Be³⁺ in an anisotropic trap, m = 2, odd in z: a short moment bootstrap, with its complete proof

An electron moves at distance r from a charge 4 fixed at the origin, and at distance ρ from the z axis. A harmonic trap centred on the origin has frequency 0.8 along z and 2.5 across. E is the lowest level with angular momentum 2 about the z axis that is odd in z. In atomic units
  H = −∇²/2 + V, with V = −4/r + 25ρ²/8 + 8z²/25.
A large variational calculation gives a computed E, which guides the searches but is not used in the proofs. The task is to bound E from both sides without a basis set, by a proof that can be checked by hand.

The configurations are 0 ≤ ρ ≤ r, and V = −4/r + 8r²/25 + 561ρ²/200. The lowest state is unique and has no nodes beyond those that its symmetry forces, so it is χ times a function of r and ρ, where χ = (x + iy)²z. As ∇²χ = 0, ∇²(χf) = χΔf, where Δf = ∇²f + 2∇χ·∇f/χ. Then
  |∇r|² = 1, |∇ρ|² = 1, ∇r·∇ρ = ρ/r, Δr = 8/r, Δρ = 5/ρ.

Let ψ be the lowest state, ⟨X⟩ the mean of X with weight |ψ|², and g = ∇ ln(ψ/χ). For any function f, ⟨f(H − E)⟩ = 0, which after integrating by parts reads
  ⟨f|g|²/2 + f(V − E) − Δf/4⟩ = 0.
For any vector field Y, integrating by parts gives
  ⟨Y·g + div Y/2⟩ = 0,
where div includes the weight |χ|², so that div(h∇v) = ∇h·∇v + hΔv. Here Y and ∇f must stay bounded near the charges, have no jumps, and grow at most like a power, so that no boundary term is left. The bootstrap keeps a few of these identities, forgets that they come from a wave function, and allows any probability distribution of the configuration and of g that satisfies them. The bound is the lowest energy of any allowed distribution. An identity that this distribution already satisfies can't improve it alone. One that it violates may not either, if other distributions tie with it. To prove a bound, add the identities with multipliers, so that f and Y become sums, and κ multiplies the virial theorem, ⟨|g|²/2 − V′/2⟩ = 0, where V′ is the derivative of V with respect to a dilation, which multiplies each term by its degree in length. Completing the square in g gives
  ⟨f(V − E) − κV′/2 − Δf/4 + div Y/2 − |Y|²/(2(f + κ))⟩ ≤ 0, provided that f ≥ 0 and f + κ ≥ 0.
So if the function in these brackets is nowhere negative with E₀ in place of E, then (E − E₀)⟨f⟩ ≥ 0, and E ≥ E₀. “Proved” means that this was verified rigorously for all configurations by Bernstein subdivision. Proved bounds are rounded outwards. Limits are for ε → 0⁺, and a vanishing probability can still add to a mean that is large there. The distributions are rounded, so they meet even the kept identities only to within about 3% of their terms.

Each round scans a list of 11 simple identities for single additions, taking each f with its matching Y. It also looks for groups, by adding all the identities up to some degree and, if they gain, dropping the least useful in turn. It sets aside additions that gain too little, are numerically doubtful, or would bring more than 6 new identities or 12 in all. Of the rest it keeps the one with the largest estimate of ln(old gap/new gap)/(n + 1), even if another has a better bound. Here n is the number of identities added, and the gap is to the computed E. Any other additions shown are picked afterwards, and only if their bounds are worse and don't nearly tie. The tests on the distributions also come afterwards, and play no part in the choice.

Start with (1) and (2):
  (1) f = 1: ⟨|g|²⟩/2 − 4⟨1/r⟩ + 8⟨r²⟩/25 + 561⟨ρ²⟩/200 − E = 0.
  (2) Y = ∇r: ⟨∇r·g⟩ + 4⟨1/r⟩ = 0.
With f = 1 and Y = 2∇r, E ≥ 1.2 is proved.
The allowed distribution with the lowest energy is about this one (computed), which no wave function has:
  probability 1 at r = 1.9, ρ = 0 (along the axis), with g = −2∇r

Round 1. Some of the candidate identities, tested on this distribution with E = 1.2:
  (3) The virial theorem, from ⟨[H, G]⟩ = 0 for the generator G of dilations: ⟨|g|²⟩/2 − 2⟨1/r⟩ − 8⟨r²⟩/25 − 561⟨ρ²⟩/200 = 0.
    Here the left side is 2.00 − 1.05 − 1.16 + 0 ≈ −0.21.
  (4) Y = ρ∇ρ: ⟨ρ∇ρ·g⟩ + 3 = 0.
    Here the left side is 0 + 3.00 ≈ 3.00.
  (5) f = ρ²: ⟨ρ²|g|²⟩/2 − 3 − 4⟨ρ²/r⟩ + 8⟨r²ρ²⟩/25 + 561⟨ρ⁴⟩/200 − E⟨ρ²⟩ = 0.
    Here the left side is 0 − 3.00 + 0 + 0 + 0 + 0 ≈ −3.00.
  (6) Y = ρ²∇r: ⟨ρ²∇r·g⟩ + 5⟨ρ²/r⟩ = 0.
    Here the left side is 0 + 0 ≈ 0.00.
  (7) Y = r∇r: ⟨r∇r·g⟩ + 9/2 = 0.
    Here the left side is −3.80 + 4.50 ≈ 0.70.
Adding identities to those kept so far would give (computed):
  (3): no gain (meaning under about 1% of what is left to gain)
  (4): E ≥ 5.3
  (5) and (6): no gain
  (7): E ≥ 1.6
Keep (4). With f = 1 and Y = 1.9∇r + 1.37ρ∇ρ, E ≥ 5.32 is proved.
The allowed distribution with the lowest energy is about this one (computed), which no wave function has:
  probability 0.72 at r = 1.18, ρ = 1.18 (perpendicular to the axis), with g = −1.9∇r − 1.62∇ρ
  probability 0.28 at r = 1.8, ρ = 0 (along the axis), with g = −1.9∇r

Round 2. Some of the candidate identities, tested on this distribution with E = 5.32:
  (3) as above.
    Here the left side is 4.97 − 1.53 − 0.61 − 2.81 ≈ 0.02.
  (7) as above.
    Here the left side is −3.95 + 4.50 ≈ 0.55.
Adding identities to those kept so far would give (computed):
  (3): no gain
  (7): E ≥ 5.62
Keep (7). With f = 1 and Y = (1.08 + 0.63r)∇r + 1.4ρ∇ρ, E ≥ 5.61 is proved.
The allowed distribution with the lowest energy is about this one (computed), which no wave function has:
  probability 0.82 at r = 1.1, ρ = 1.1 (perpendicular to the axis), with g = −1.77∇r − 1.54∇ρ
  probability 0.18 at r = 2.93, ρ = 0 (along the axis), with g = −2.93∇r

Round 3. Some of the candidate identities, tested on this distribution with E = 5.61:
  (3) as above.
    Here the left side is 5.26 − 1.61 − 0.81 − 2.78 ≈ 0.06.
  (5) as above.
    Here the left side is 5.44 − 3.00 − 3.61 + 0.38 + 3.37 − 5.57 ≈ −2.99.
  (6) as above.
    Here the left side is −3.28 + 4.51 ≈ 1.23.
  (8) f = r: ⟨r|g|²⟩/2 − 2⟨1/r⟩ − 4 + 8⟨r³⟩/25 + 561⟨rρ²⟩/200 − E⟨r⟩ = 0.
    Here the left side is 7.21 − 1.61 − 4.00 + 1.80 + 3.06 − 8.02 ≈ −1.56.
Adding identities to those kept so far would give (computed):
  (3): no gain
  (5) and (6): E ≥ 5.808
  (8): no gain
Keep (5) and (6). Leaving one of them out would give, for example (computed):
  (5) alone: no gain
With none left out, the optimum is near f = 1 + 0.0821ρ² and Y = (1 + 0.537r + 0.466ρ²)∇r + 1.52ρ∇ρ.
The search goes on, and adds identities in three more rounds. A short proof is then sought for each round in turn, from the last back, and this is the latest round that gives one. The best bound proved along the way, by Bernstein subdivision, is E ≥ 5.8955, with f = 1 + 0.82r + 0.008ρ², Y = (1.534 + 1.65r + 0.5r² + 0.053ρ²)∇r + (0.6928ρ + 1.58rρ)∇ρ and κ = 0.14.

No short proof is found for E₀ = 5.8, so settle for E₀ = 5.77. Try larger and larger scales for the multipliers, rounding them to whole numbers one at a time and optimizing the rest again. The shortest proof found has f = 22 + 2ρ² and Y = (22 + 11r + 11ρ²)∇r + 34ρ∇ρ. Then
  Δf = 24
  div Y = 176/r + 303 + 110ρ²/r
  |Y|² = (22 + 11r + 11ρ²)² + 68ρ²(22 + 11r + 11ρ²)/r + 1156ρ²
  U = f(V − E₀) − Δf/4 + div Y/2 = 18.56 + 47ρ²/r + 7.04r² + 50.17ρ² + 0.64r²ρ² + 5.61ρ⁴
No term of f is negative, so it remains to show that 2fU ≥ |Y|². Multiply by D = 50r, which is positive:
  2DU = 1856r + 4700ρ² + 704r³ + 5017rρ² + 64r³ρ² + 561rρ⁴
  D|Y|² = 24200r + 24200r² + 74800ρ² + 6050r³ + 119400rρ² + 12100r²ρ² + 37400ρ⁴ + 6050rρ⁴
  N = D(2fU − |Y|²) = 16632r − 24200r² + 28600ρ² + 9438r³ − 5314rρ² − 12100r²ρ² − 28000ρ⁴ + 2816r³ρ² + 16326rρ⁴ + 128r³ρ⁴ + 1122rρ⁶
Put r = ρ + v, with ρ ≥ 0 and v ≥ 0. Then
  N = 16632ρ + 16632v + 4400ρ² − 48400ρv − 24200v² + 4124ρ³ + 23000ρ²v + 28314ρv² + 9438v³ − 40100ρ⁴ − 24200ρ³v − 12100ρ²v² + 19142ρ⁵ + 24774ρ⁴v + 8448ρ³v² + 2816ρ²v³ + 1250ρ⁷ + 1506ρ⁶v + 384ρ⁵v² + 128ρ⁴v³
Rounding each coefficient down gives N ≥ 2Q, where
  Q = 8300ρ + 8300v + 2200ρ² − 24200ρv − 12100v² + 2060ρ³ + 11500ρ²v + 14150ρv² + 4715v³ − 20050ρ⁴ − 12100ρ³v − 6050ρ²v² + 9550ρ⁵ + 12350ρ⁴v + 4220ρ³v² + 1405ρ²v³ + 625ρ⁷ + 750ρ⁶v + 192ρ⁵v² + 64ρ⁴v³
    = 190ρ³(6 − 5ρ)² + ρ(1 − ρ)²(6780ρv + 3848v² + 1109ρ³ + 1250ρ⁴)/2 + ρ(1328 + 309ρ)(5 − 4v − 3ρ²)²/4 + 2(295v + 287ρ³)(3 − 2ρ − 2v)² + 80v(3 − 8ρ − v + 5ρ²)² + v(1 − v)²(2270 + 1319ρ²) + 1075ρ²/4 + 14ρ³ + ρ²v + 914ρv² + 5v³ + ρ⁴ + 514ρ⁴v + 86ρ²v³ + ρ⁶/4 + 750ρ⁶v + 192ρ⁵v² + 64ρ⁴v³
In the final forms, every term is a product of squares and of factors that are nonnegative in the allowed ranges, so N ≥ 0 everywhere, and E ≥ 5.77.

For an upper bound, try ψ = χP exp(−S), with S = αr and P a polynomial. With the parameters optimized (computed), a constant polynomial gives 6.641. Add up to three more terms, one at a time, for as long as each closes at least 5% of the gap to the computed E and leaves the working short.
For the first of them, eight candidates are tried. The best, and a few of those that do clearly worse, would give:
  ρ⁴: 6.451
  r² − ρ²: 6.271
  r⁴: 6.300
Keep r² − ρ².
The other seven are tried for the next term, and are listed in the same way:
  r³: 6.175
  ρ⁴: 6.227
  r: 6.119
Keep r.
The other six are tried for the next term, and are listed in the same way:
  r⁴: 6.022
  r²: 6.018
  ρ⁴: 6.037
  ρ²: 6.018
  rρ²: 6.011
Keep rρ².

Take S = 4r and P = 1 − 3(r² − ρ²) − 6r + rρ². By the variational principle E ≤ ⟨WP² + |∇P|²/2⟩/⟨P²⟩, where ⟨X⟩ is now the mean of X with weight |χ|² exp(−2S). Here
  W = V + ΔS/2 − |∇S|²/2 = 12/r − 8 + 8r²/25 + 561ρ²/200
  P² = 1 − 12r + 30r² + 6ρ² + 36r³ − 34rρ² + 9r⁴ − 30r²ρ² + 9ρ⁴ − 6r³ρ² + 6rρ⁴ + r²ρ⁴
  |∇P|²/2 = 18 + 36r − 36ρ²/r + 18r² − 36ρ² − 6rρ² + 6ρ⁴/r + 2r²ρ² + 5ρ⁴/2
Averaged over directions with weight |χ|², ρ² → 2r²/3, ρ⁴ → 16r⁴/33 and ρ⁶ → 160r⁶/429. The radial integral has the weight r⁸, with r from 0 to ∞. Every integrand is then a polynomial times an exponential, and ∫rⁿ exp(−kr) = n!/kⁿ⁺¹.
With the exact means, ⟨P²⟩ = 2605/64 and ⟨WP² + |∇P|²/2⟩ ≈ 244.92, which proves E ≤ 6.018.

Together, 5.77 ≤ E ≤ 6.018, a window of 0.248.